Two-sided bounds on the π ionization energies of CH₂CHCHCHCHNH

C₅H₇N is the planar all-trans zigzag CH₂–CH–CH–CH–CH–NH, numbered 1 to 6 in that order. Its chain bonds lie in the yz plane at ±30° to +y, with the even atoms towards +z, and all its angles are 120°, with the zigzag continued by the H on N6. It has C1–C2 = 1.35, C2–C3 = 1.46, C3–C4 = 1.36, C4–C5 = 1.46, C5–N6 = 1.28, C–H = 1.09 and N–H = 1.01 Å. Ĥ is the Coulomb Hamiltonian of 6 π electrons (38 more are frozen) in 6 orbitals: π₁² π₂² π₃² of Hartree–Fock (RHF) in cc-pVDZ, and the 3 virtual π combinations closest to the STO-3G space. Its rounded integrals define a finite-basis problem, not the continuum one. Energies are in eV, with totals counted from E(RHF) = −247.825 Eh. The Fock levels are π₁ −13.16 (27% on C5), π₂ −11.50 (29% on C2), π₃ −8.48 (27% each on C1 and C4), π₄ 4.48 (23% on C3), π₅ 8.24 and π₆ 10.92 (27% each on C3 and C4). Percentages are uncertified weights of orbitals on atoms and, below, of vectors in excitations i → a of the RHF determinant (only the largest are listed).

ψ is the lowest of 175 ¹A′ states (in Cs). Bound the vertical ionization energies I₁ ≤ I₂ ≤ …, counted within each symmetry, to ²A″ states of C₅H₇N⁺ in the same orbitals, with trial spaces of up to n + 1 holes and n particles (1h, 2h1p, …) and sharp floors under higher levels. Bounds are rounded outwards. Widths are taken from the printed bounds; other table entries, intermediate steps and diagnostics use unrounded values.

As exceptions, the intervals for I + ε and comparisons between bounds come from the printed numbers. In the tables, the Ritz value θ₁ is an upper bound, and so is rounded up.

A converged Temple bound fixes ψ's energy at −2.1698. Counted from there, Ritz values θ_j are upper bounds on I_j. Let W be the Gram matrix of their residuals, with W₁₁ = σ₁². Let β_m be level m + 1, rounded down after an untimed diagonalization and proved by a Cholesky factorization, so that I_(m+1) ≥ β_m. If θ_m < β_m, the eigenvalues of the m×m matrix θ_j δ_jk − W_jk/√((β_m − θ_j)(β_m − θ_k)) are lower bounds on I₁ to I_m (Lehmann; Temple for m = 1).

²A″ has 210 states, beginning with 90% π₃ hole, 77% π₂ hole, 71% π₁ hole and 62% π₃² → π₄, and β₁ = 11.27, β₂ = 12.54 and β₃ = 14.23. The bare π₃ hole has θ = 8.480 + 2.170, and 22% of its variance is from 2h1p terms; its largest part is 10% π₂ π₃ → π₄. At 3h2p, θ₁ = 8.867, θ₂ = 11.420, W₁₁ = 2.695, W₂₂ = 4.207 and |W₁₂| = 0.1458. Temple gives I₁ ≥ 8.867 − 2.695/(11.27 − 8.867) ≈ 7.74. For m = 2 the diagonal is 8.867 − 2.695/3.673 = 8.13 and 11.420 − 4.207/1.120 = 7.66, and the coupling 0.1458/√(3.673×1.120) = 0.0719, so I₁ ≥ 7.65 and I₂ ≥ 8.14.
space | size | ms | θ₁ | σ₁ | I₁ ≥ (m = 1) | I₁ ≥ (m = 2) | I₁ ≥ (m = 3) | I₂ without β₁ | I₃ without β₂
1h | 3 | 0.8 | 10.65 | 5.97 | −46.80 | – | – | ≤ 13.67 | ≤ 15.34
2h1p | 30 | 1 | 10.03 | 5.14 | −11.16 | −469 | −50.22 | [−0.44, 12.49] | [3.83, 13.84]
3h2p | 105 | 2 | 8.87 | 1.64 | 7.74 | 7.65 | 8.36 | [9.43, 11.42] | [9.92, 12.73]
4h3p | 180 | 3 | 8.83 | 1.12 | 8.31 | 8.48 | 8.59 | [10.88, 11.31] | [11.80, 12.58]
5h4p | 207 | 4 | 8.7949 | 0.0483 | 8.7939 | 8.7942 | 8.7944 | [11.2741, 11.2786] | [12.5326, 12.5422]
At 3h2p, m = 3 is 2.2 times as tight as Temple.

The best bounds, including those from β, compare with Koopmans' theorem (ε is the Fock level, as rounded) as follows, for the distinct tabulated levels enclosed to within 2 eV:
state | largest part | I | width/I | Koopmans' −ε | I + ε
1 ²A″ | 90% π₃ hole | [8.7944, 8.7949] | 0.0057% | 8.48 | [0.3144, 0.3149]
2 ²A″ | 77% π₂ hole | [11.2741, 11.2786] | 0.040% | 11.50 | [−0.2259, −0.2214]
3 ²A″ | 71% π₁ hole | [12.54, 12.5422] | 0.018% | 13.16 | [−0.6200, −0.6178]